Bounds from concavity in the attractive Hubbard model on a chain with triangles, pentagons and four sites per cell at n = 1/2

Spin-½ electrons move on an infinite one-dimensional lattice with sites A, B, C and D in each cell. Each cell's bonds, with the far end's cell offset in brackets, are of four types:
  α: A–B
  β: B–C, B–D, B–C(1), B–D(1)
  γ: C–D
  δ: A–A(1)
Coordination numbers are 3 for A, C and D, and 5 for B.

  H = −Σ_bonds t T_ij + Σ_sites U d_i,

with T_ij = Σ_σ (c†_iσ c_jσ + h.c.), n_i = n_i↑ + n_i↓ and d_i = n_i↑ n_i↓. Here t = 1 and U = −8. There are n = 1/2 electrons per site, or 2 per cell, and e is the ground-state energy per site. What do energy bounds at other values of U prove about w = ⟨∂H/∂U⟩ per site, in any ground state at U = −8?

Bounds on e and w are rounded outwards (lower ones down, upper ones up), and a tiny safety margin can shift even round values. Gaps come from the printed numbers.

Here w = 0.25⟨d_i on A⟩ + 0.25⟨d_i on B⟩ + 0.5⟨d_i on C and D⟩, averaged over equivalent terms. The ground state at U = −8 is a trial state at any other U, so e(U) ≤ e(−8) + (U + 8)w. A lower bound at a larger U therefore limits w from below, and one at a smaller U from above.

Lower bounds come from Anderson's argument. In a symmetry-averaged state equivalent terms have equal means, so one cell of H − μ Σ n_i has the same mean as any cluster operator h with the same total coefficient for each type of term. That mean is at least the lowest level of h over all particle numbers, or the sum of these if several clusters share h. The equivalent sites are C ~ D. The coefficients are optimized on the sites A0 B0 C0 D0 (I) and A0 A1 B1 A2 (II), and then on A0 B0 C0 D0 A1 B1 C1 D1, there with T_ij and S_i·S_j allowed on further pairs (S_i the spin at i), in 7 s a point. Sites are named by position, so B1 is site B of cell 1. Upper bounds are from matrix-product states of bond dimension up to 56. The gap between the two is given relative to the energy that the upper bound gains over uncorrelated sites, filled at random so as to minimize just the on-site terms.

At U = −8, with sites numbered from 1 as listed, the coefficients on four sites, at μ = −5.26, round to
  h on I = −0.6 T_12 − 4(T_23 + T_24)/2 − T_34 − 0.81 d_1 − 8.03 d_2 − 16(d_3 + d_4)/2 + 0.54 n_1 + 5.2 n_2 + 10.52(n_3 + n_4)/2.
  h on II = −0.4 T_23 − (T_12 + T_24)/2 − 1.57(d_1 + d_4)/2 − 5.62 d_2 + 0.03 d_3 + 1.16(n_1 + n_4)/2 + 3.56 n_2 + 0.06 n_3.
With 0, 1, 2, … electrons the lowest levels are about 0.00, 0.41, −0.744, −0.19, −0.41, 3.26, 3.02, 7.55, 7.68 on I; 0.000, 0.001, 0.002, 0.17, 0.23, 0.45, 0.51, 2.17, 2.40 on II. The proved minima give e ≥ [−0.7437 − 0.0001 − 5.26 × 2]/4 ≥ −2.816.

At U = −16, the coefficients on four sites, at μ = −8.89, round to
  h on I = −0.53 T_12 − 4(T_23 + T_24)/2 − T_34 − 0.15 d_1 − 16.01 d_2 − 32(d_3 + d_4)/2 + 0.36 n_1 + 8.86 n_2 + 17.78(n_3 + n_4)/2.
  h on II = −0.47 T_23 − (T_12 + T_24)/2 − 2.05(d_1 + d_4)/2 − 13.8 d_2 + 0.01 d_3 + 1.19(n_1 + n_4)/2 + 7.34 n_2 + 0.03 n_3.
The levels are about 0.000, 0.32, 0.0002, 0.37, 0.59, 2.54, 2.74, 5.59, 5.84 on I; 0.000, −0.004, −0.009, 0.07, 0.08, 0.18, 0.19, 1.20, 1.28 on II. The proved minima give e ≥ [−0.0001 − 0.0091 − 8.89 × 2]/4 ≥ −4.448. A separate certificate, not shown, has less rounded coefficients, and its own minima over all particle numbers give −4.447.

The table's other lower bounds, including all those on 8 sites, come from separate certificates that are not shown. Unless stated otherwise, what follows uses the better lower bound in each row.
U | lower bound, 4 sites | lower bound, 8 sites | upper bound | uncorrelated sites | gap
−32 | −8.222 | −8.130 | – | – | –
−24 | −6.298 | −6.174 | – | – | –
−16 | −4.447 | −4.262 | −4.211 | −4.000 | 24%
−12 | −3.585 | −3.349 | – | – | –
−8 | −2.816 | −2.510 | −2.418 | −2.000 | 22%
−6 | −2.487 | −2.144 | – | – | –
−4 | −2.209 | −1.833 | −1.717 | −1.000 | 16%
−2 | −1.987 | −1.588 | – | – | –
0 | −1.821 | −1.407 | – | – | –

The chords from U = −8 are:
  to −32: w ≤ (−2.418 + 8.130)/24 ≤ 0.238
  to −24: w ≤ (−2.418 + 6.174)/16 ≤ 0.235
  to −16: w ≤ (−2.418 + 4.262)/8 ≤ 0.231
  to −12: w ≤ (−2.418 + 3.349)/4 ≤ 0.233
  to −6: w ≥ (−2.144 + 2.418)/2 ≥ 0.137
  to −4: w ≥ (−1.833 + 2.418)/4 ≥ 0.146
  to −2: w ≥ (−1.588 + 2.418)/6 ≥ 0.138
  to 0: w ≥ (−1.407 + 2.418)/8 ≥ 0.126
So 0.146 ≤ w ≤ 0.231, from U = −4 and −16. The trial state has 0.202 (uncertified). With four sites the range is 0.074 to 0.242. The short chord to −6 is not the best, and over so small a step the gap 0.092 amounts to 0.046 in w.

At U = −16 the best chords go to −12 and −32: w ≥ (−3.349 + 4.211)/4 ≥ 0.215 and w ≤ (−4.211 + 8.130)/16 ≤ 0.245, against 0.236 in the trial state.
At U = −4 the best chords go to 0 and −8: w ≥ (−1.407 + 1.717)/4 ≥ 0.077 and w ≤ (−1.717 + 2.510)/4 ≤ 0.199, against 0.141 in the trial state.
Thus w falls by at least 0.016 from U = −16 to −4. Concavity also fills in the table: e(−7) is at least the average of −2.510 and −2.144, so at least −2.327, and at most −2.418 + 1 × (0.231) ≤ −2.187.